Band bottom of a body-centred tetragonal array of quantum dots with space group I4₁22

A particle in the infinite continuum has H = −∇²/(4π²) + V. The cell is spanned by perpendicular vectors of lengths 1, 1 and 1.25, with the extra translation (1/2, 1/2, 1/2). With centres in fractional coordinates, V = −1.5 in balls of radius 0.1 centred at (0.05, 0.65, 1/2), (0.05, 0.85, 3/4), (0.15, 0.55, 0), (0.15, 0.95, 1/4), (0.35, 0.55, 3/4), (0.35, 0.95, 1/2), (0.45, 0.65, 1/4) and (0.45, 0.85, 0); and V = 0 elsewhere. Bound its least energy E₀.

Bounds are rounded outwards (lower ones down, upper ones up), and each term in a sum's upper bound is rounded up. Percentage widths come from the printed numbers.

The balls fill f = 16×(4π/3)×0.1³/1.25 ≈ 0.0536165 of the cell. So ⟨V⟩ ≈ −0.080425, its variance is σ² ≈ 0.11417, and −1.5 ≤ E₀ ≤ −0.0804. Wave vectors are listed in the reciprocal basis, so exp(2πi G·r) is periodic for integers G = (h, j, l) with h + j + l even, and |G|² = h² + j² + 0.64l². The ground state is periodic, and every wave but the constant has kinetic energy t = |G|² ≥ 1.64. Temple's bound is ⟨V⟩ − σ²/(1.64 − 1.5 − ⟨V⟩) ≥ −0.599. Capping all those t at 1.64 lowers H to 1.64 + V minus 1.64 times the projector on the constant. So E is a lower bound if 1.64 + V − E is positive, with harmonic mean at least 1.64. At E = −0.2999 that mean is 1/(0.0536165/0.4399 + 0.9463835/1.9399) ≈ 1.64006.

The Fourier coefficients are V(G) = V f F S, where F = 3(sin x − x cos x)/x³ at x = 2π|G| × radius, and S is the mean of exp(−2πi G·r) over the centres. Let w sum |V(G)|² over a set of equivalent G, so that by Parseval the w total σ². Among the first shells, it vanishes for (0, 0, 2) and (2, 0, 2). Off the constant, H ≥ t − 1.5, so by the Schur complement any E below 0.14 with Σ w/(t − 1.5 − E) ≤ ⟨V⟩ − E is a lower bound. Try E = −0.1054, with F and w calculated from unrounded values:

G | count | t | x | F | S | w | w/(t − 1.3946) ≤
(1, 0, 1) | 8 | 1.64 | 0.80 | 0.937 | −0.091 + 0.091i | 0.000749 | 0.00306
(1, 1, 0) | 4 | 2 | 0.89 | 0.923 | 0.25 | 0.00138 | 0.00228
(2, 0, 0) | 4 | 4 | 1.26 | 0.851 | 0.25 | 0.00117 | 0.00045
(1, 1, 2) | 8 | 4.56 | 1.34 | 0.831 | −0.559 | 0.01117 | 0.00353
(2, 1, 1) | 16 | 5.64 | 1.49 | 0.794 | 0.147 + 0.238i | 0.00510 | 0.00121
(1, 0, 3) | 8 | 6.76 | 1.63 | 0.757 | −0.091 − 0.091i | 0.000490 | 0.00010

The remaining 0.0941, or 82% of σ², has t ≥ 8 and adds at most 0.01425. The total, 0.02488, is under ⟨V⟩ − E ≥ 0.02497, so E₀ ≥ −0.1054, which beats −0.2999.

In real space, cut out a ball of radius 0.158 around each dot, with a free (Neumann) wall, which can only lower the energy. These don't overlap, and H ≥ 0 between them. At E = −0.3969 the radial solution sin(qr)/r has q ≈ 6.5991, no node, and u′/u ≈ −1.4956 at r = 0.1. The outer solution, with decay rate 3.9584 and no slope at the wall, has the lower value −1.4961 there. Joined, they make a positive u with Hu ≥ Eu, so E₀ ≥ −0.3969, which is no better than −0.1054.

Now keep all waves below t = Λ, and write [g] for a function's matrix in them. Schur's bound subtracts ([V²] − [V]²)/(Λ − 1.5 − E) from [V]. Capping the kinetic energy at Λ replaces [V] by [1/(Λ + V − E)]⁻¹ − Λ + E, since a positive g is at least [1/g]⁻¹. Either way, E is a lower bound if t plus that matrix has no eigenvalue below E.

waves | Λ | Ritz (upper) | Schur | capped | width/(⟨V⟩ − E₀) | time
1 | 1.64 | −0.08 | −0.33 | −0.30 | 2019% | 3 ms
15 | 4 | −0.081 | −0.126 | −0.124 | 395% | 4 ms
59 | 8 | −0.085 | −0.102 | −0.101 | 147% | 9 ms
161 | 16 | −0.0895 | −0.0944 | −0.0941 | 42% | 59 ms
395 | 29 | −0.0910 | −0.0925 | −0.0925 | 14% | 0.6 s
1001 | 52.8 | −0.09132 | −0.09191 | −0.09190 | 5.3% | 10 s

So −0.09190 ≤ E₀ ≤ −0.09132. The table's percentages take ⟨V⟩ − E₀ as 0.010895. From 161 waves on, the width falls about as Λ^−1.7. The Ritz state has kinetic energy 0.012, and 6.9% of its weight in the balls, which fill 5.4%.

Second-order perturbation theory has Σw/t ≈ 0.00046 + 0.00069 + 0.00029 + 0.00245 + 0.00090 + 0.00007, plus at most 0.01177. Its energy, in [−0.0971, −0.0852], isn't placed on either side of E₀ by these bounds.

At other strengths:

V scaled by | ⟨V⟩ | capped, one wave | E₀ from 395 waves
−1 | 0.0804 | 0.0425 | [0.07097, 0.07189]
0.25 | −0.0201 | −0.0256 | [−0.02079, −0.02071]
1 | −0.0804 | −0.2999 | [−0.0925, −0.0910]
4 | −0.3217 | −4.4779 | [−0.621, −0.569]